An electron in a layer with image forces and an electric field: hypervirial bounds

In effective atomic units, H = −½ d²/dz² − 0.25/z + 0.1z acts in the 1D continuum region 0 < z < 6, with ψ = 0 on both walls. The 1/z term is the attraction to an image charge. The electric force is 0.1, towards the left wall. Use moments of the density to locate E, the lowest level, and its force on the wall at z = R = 6, meaning −∂E/∂R at fixed potential.

Bounds, including intermediate ones, are rounded outwards (lower ones down, upper ones up), and the e at which the search starts is rounded down. Gaps come from the printed numbers.

With z = 6x and e = 72E, u = ψ obeys −u″ + Qu = eu, where Q = −3/x + (216/5)x. Let ∫u² dx = 1 and w = u′(1)². For g(0) = 0, the commutator with g∂ + ∂g gives ⟨Dg⟩ = g(1)w, where Dg = ½g‴ + 2(e − Q)g′ − Q′g. So
  g = x: w = 2e + 3⟨1/x⟩ − (648/5)⟨x⟩
  g = x²: w = 4e⟨x⟩ + 9 − 216⟨x²⟩
  g = x³: w = 6e⟨x²⟩ + 3 + 15⟨x⟩ − (1512/5)⟨x³⟩
  g = x⁴: w = 8e⟨x³⟩ + 12⟨x⟩ + 21⟨x²⟩ − (1944/5)⟨x⁴⟩
  g = x⁵: w = 10e⟨x⁴⟩ + 30⟨x²⟩ + 27⟨x³⟩ − (2376/5)⟨x⁵⟩
  g = x⁶: w = 12e⟨x⁵⟩ + 60⟨x³⟩ + 33⟨x⁴⟩ − (2808/5)⟨x⁶⟩
  g = x⁷: w = 14e⟨x⁶⟩ + 105⟨x⁴⟩ + 39⟨x⁵⟩ − 648⟨x⁷⟩
If Dg > 0 inside and g(1) ≤ 0, the two sides have opposite signs, so no level has that e. Dg is linear in e, so checking two energies excludes all between. The windows below are placed knowing the levels, from local-energy bounds.

The term 0.1z is at least 0. Removing the wall at z = 6 lowers every level, to the Coulomb level n = 1, so E ≥ −0.25²/(2·1²) = −0.03125. The search therefore starts at e = −3.

g = x − 9x² + 17x³ − 11x⁴ has g(1) = −2 and
  x·Dg = e(2x − 36x² + 102x³ − 88x⁴) + 3 − 30x − (33/5)x² + 1713x³ − (25704/5)x⁴ + (21384/5)x⁵.
At e = −3 that is 3 − 36x + (507/5)x² + 1407x³ − (24384/5)x⁴ + (21384/5)x⁵, which stays above 1.2 on 0 < x < 1, coming closest near x = 0.08.
At e = 8 that is 3 − 14x − (1473/5)x² + 2529x³ − (29224/5)x⁴ + (21384/5)x⁵, which stays above 0.17 on 0 < x < 1, coming closest near x = 0.15.
This excludes −3 ≤ e ≤ 8.

g = 4x − 33x² + 73x³ − 58x⁴ + 13x⁶ has g(1) = −1 and
  x·Dg = e(8x − 132x² + 438x³ − 464x⁴ + 156x⁶) + 12 − 78x − (597/5)x² + 5910x³ − (106476/5)x⁴ + (114897/5)x⁵ − (36504/5)x⁷.
At e = 8 that is 12 − 14x − (5877/5)x² + 9414x³ − (125036/5)x⁴ + (114897/5)x⁵ + 1248x⁶ − (36504/5)x⁷, which stays above 4.2 on 0 < x < 1, coming closest near x = 0.16.
At e = 13 that is 12 + 26x − (9177/5)x² + 11604x³ − (136636/5)x⁴ + (114897/5)x⁵ + 2028x⁶ − (36504/5)x⁷, which stays above 0.26 on 0 < x < 1, coming closest near x = 0.21.
This excludes 8 ≤ e ≤ 13.

g = x − 59x² + 398x³ − 1032x⁴ + 1298x⁵ − 804x⁶ + 198x⁷ has g(1) = 0 and
  x·Dg = e(2x − 236x² + 2388x³ − 8256x⁴ + 12980x⁵ − 9648x⁶ + 2772x⁷) + 3 + 663x − (32718/5)x² + 30012x³ − (667746/5)x⁴ + (1977498/5)x⁵ − (3045438/5)x⁶ + (2257632/5)x⁷ − 128304x⁸.
At e = 28 that is 3 + 719x − (65758/5)x² + 96876x³ − (1823586/5)x⁴ + (3794698/5)x⁵ − (4396158/5)x⁶ + (2645712/5)x⁷ − 128304x⁸, which stays above 0.38 on 0 < x < 1, coming closest near x = 0.47.
At e = 34 that is 3 + 731x − (72838/5)x² + 111204x³ − (2071266/5)x⁴ + (4184098/5)x⁵ − (4685598/5)x⁶ + (2728872/5)x⁷ − 128304x⁸, which stays above 0.11 on 0 < x < 1, coming closest near x = 0.75.
This excludes 28 ≤ e ≤ 34.

Local-energy bounds show that the lowest level is the only one between e = 13 and 28, with the next Δ ≈ 33.0 higher. For each degree of g, linear programs extend chains of excluded windows inwards from those two values until the steps become small, each aimed part of the way to the known level and checked exactly. On what is left, any g with g(1) = 1 puts w between the extremes of Dg.
degree | new windows | e ≥ | e ≤ | gap/Δ | w ≥ | w ≤ | seconds
4 | 0 | 13 | 28 | 0.45 | 0 | 12 | 0.06
6 | 3 | 14 | 28 | 0.42 | 0.0 | 7.9 | 0.1
8 | 7 | 18.9 | 22.7 | 0.12 | 1.9 | 4.7 | 0.2
10 | 9 | 19.0 | 21.2 | 0.067 | 2.69 | 3.65 | 0.3
12 | 21 | 19.19 | 19.94 | 0.023 | 2.78 | 3.10 | 0.7
14 | 11 | 19.25 | 19.75 | 0.015 | 2.81 | 3.02 | 0.5
16 | 4 | 19.29 | 19.74 | 0.014 | 2.83 | 3.01 | 0.4
The best of these give 0.2679 ≤ E ≤ 0.2742, and the force w/(2R³) = w/432 lies between 0.00655 and 0.00697.

The eigenfunction has e ≈ 19.374, ⟨1/x⟩ ≈ 3.680, ⟨x⟩ ≈ 0.3621 and ⟨x²⟩ ≈ 0.1583 (uncertified), so the first relation reads w ≈ 38.748 + 11.040 − 46.928 ≈ 2.86.